Pairing of 49 active electrons in shells on a sphere's surface: quasi-spin bounds

Above five frozen levels, the model keeps four levels (l=5, l=6, l=7, l=8) at ε = 0, 6, 13, 21 (in model units), with room for 11, 13, 15, 17 time-reversed pairs. Of the 49 electrons, one in l=8 stays unpaired (seniority 1), and its fixed energy 21 is left out. With p_j pairs in level j, and S₊ = Σ S_j₊ creating a pair in any state,
H = 12 p₂ + 26 p₃ + 42 p₄ − G S₊S₋, G = 2.
Bound the lowest energy E in this sector.

Bounds are rounded outwards (lower ones down, upper ones up), and the terms that go into them to the safe side. Gaps come from the printed numbers, unless stated otherwise.

Blocking leaves Ω = 11, 13, 15, 16 places for 24 pairs. The levels are quasi-spins 11/2, 13/2, 15/2, 8, with S_j₊S_j₋ = p_j(Ω_j − p_j + 1). The Fermi sea p = (11, 13, 0, 0) gives E ≤ 156 − 2·(11·1 + 13·1) = 108. The total quasi-spin is ≤ 55/2, so its Casimir gives S₊S₋ ≤ 24·32 = 768 and E ≥ 156 − 2·768 = −1380. The state φ that attains 768 fills each level to 24/55, and has energy (24/55)·1218 − 1536 ≤ −1004.5.

Schur complement. The state φ draws 24 of 55 places without replacement, so its energy variance is (24·31/54)·[40236/55 − (1218/55)²] ≤ 3322.41. Orthogonal to φ the quasi-spin is ≤ 53/2, so S₊S₋ ≤ 23·31 and H ≥ 156 − 2·713 = −1270. With φ's energy rounded down, the lower root of (−1004.51 − E)(−1270 − E) = 3322.41 gives E ≥ −1282.0.

Pair vibrations (RPA). Close the lowest two levels, with 24 pairs and energy 156. Let b = S_j₋/√Ω_j above and S_j₊/√Ω_j below. Then b†b is at most the number of excitations and [b, b†] ≤ 1, so Bogoliubov's sum of squares for true bosons, if stable, still bounds H from below. Give the bosons the coupling 0.18, and bound the other 1.82 of G by the Casimir. The modes solve
11/z + 13/(z − 12) + 15/(26 − z) + 16/(42 − z) = 1/0.18.
At z = 17 the left side is at most 0.648 + 2.600 + 1.667 + 0.640 < 1/0.18, so this chemical potential is stable, and the roots below that are ≤ 1.89 and 17. Their shifts from the closed levels give the zero-point energy, so E ≥ 156 − (1.89 − 0) − (17 − 12) − 1.82·768 ≥ −1248.7.

Barta. No off-diagonal element of H is positive, so E is at least the least local energy Hψ/ψ of any ψ > 0. With the amplitude Π x_j^p_j on each placement of the 24 pairs, Hψ/ψ = Σ 2ε_j p_j − G[24 + (Σ p_j/x_j)(Σ (Ω_j − p_j) x_j)]. For x = 1, 0.902, 0.785, 0.69, the five lowest of the 1,899 fillings p and the highest are
(0, 0, 8, 16): 880 − 2·(24 + 33.38·28.221) ≥ −1052.1
(0, 0, 15, 9): 768 − 2·(24 + 32.152·27.556) ≥ −1052.0
(0, 0, 9, 15): 864 − 2·(24 + 33.2041·28.126) ≥ −1051.8
(0, 0, 14, 10): 784 − 2·(24 + 32.3272·27.651) ≥ −1051.8
(0, 0, 10, 14): 848 − 2·(24 + 33.029·28.031) ≥ −1051.7
(1, 13, 0, 10): 576 − 2·(24 + 29.9052·25.915) ≥ −1022.0
So E ≥ −1052.1.

Two-level pieces. Write H as a sum of three pieces, each with one step of the spectrum and a share of G, so that E is at least the sum of their minima. With q pairs above level k, a piece is tridiagonal in q, for two quasi-spins that Perron–Frobenius makes maximal.
k | piece | quasi-spins | q | lowest ≥
1 | 12 q − 0.52 S₊S₋ | 11/2, 22 | 13 to 24 | −180.25
2 | 14 q − 0.74 S₊S₋ | 12, 31/2 | 0 to 24 | −395.35
3 | 16 q − 0.74 S₊S₋ | 39/2, 8 | 0 to 16 | −473.97
Summing all three, E ≥ −1049.6.

The projected BCS state (S₁₊ + 0.89 S₂₊ + 0.79 S₃₊ + 0.68 S₄₊)²⁴|blocked⟩/24! has a squared norm of about 2.40×10¹¹, the t²⁴ coefficient of (1 + t)¹¹ (1 + 0.7921 t)¹³ (1 + 0.6241 t)¹⁵ (1 + 0.4624 t)¹⁶. It has ⟨p⟩ ≈ 5.92, 6.23, 6.29, 5.56 and, from unrounded values, Σ 2ε_j⟨p_j⟩ ≤ 471.634 and ⟨S₊S₋⟩ ≥ 753.1197, so E ≤ 471.634 − 2·753.1197 ≤ −1034.605. Barta's least and greatest local energies Hψ/ψ for a converged ψ > 0 (1,899 components, 40 ms) give −1034.627 ≤ E ≤ −1034.626, with ⟨p⟩ ≈ 5.92, 6.26, 6.25, 5.57. That upper bound is a gain of 1142.626 on the sea, of which this projected state misses 0.0018%.

The column G = 2 gives the gap from each lower bound above to −1034.626, as a share of that gain. The other two use their own gains, and retuned, unrounded bounds.
method | G = 0.5 | G = 2 | G = 8 | time
Casimir | 235% | 30% | 6.6% | <1 ms
Schur | 219% | 22% | 0.47% | <1 ms
bosons | 112% | 19% | 4.1% | 60 ms
Barta | 38% | 1.5% | 0.080% | 50 ms
two-level pieces | 40% | 1.3% | 0.067% | 30 ms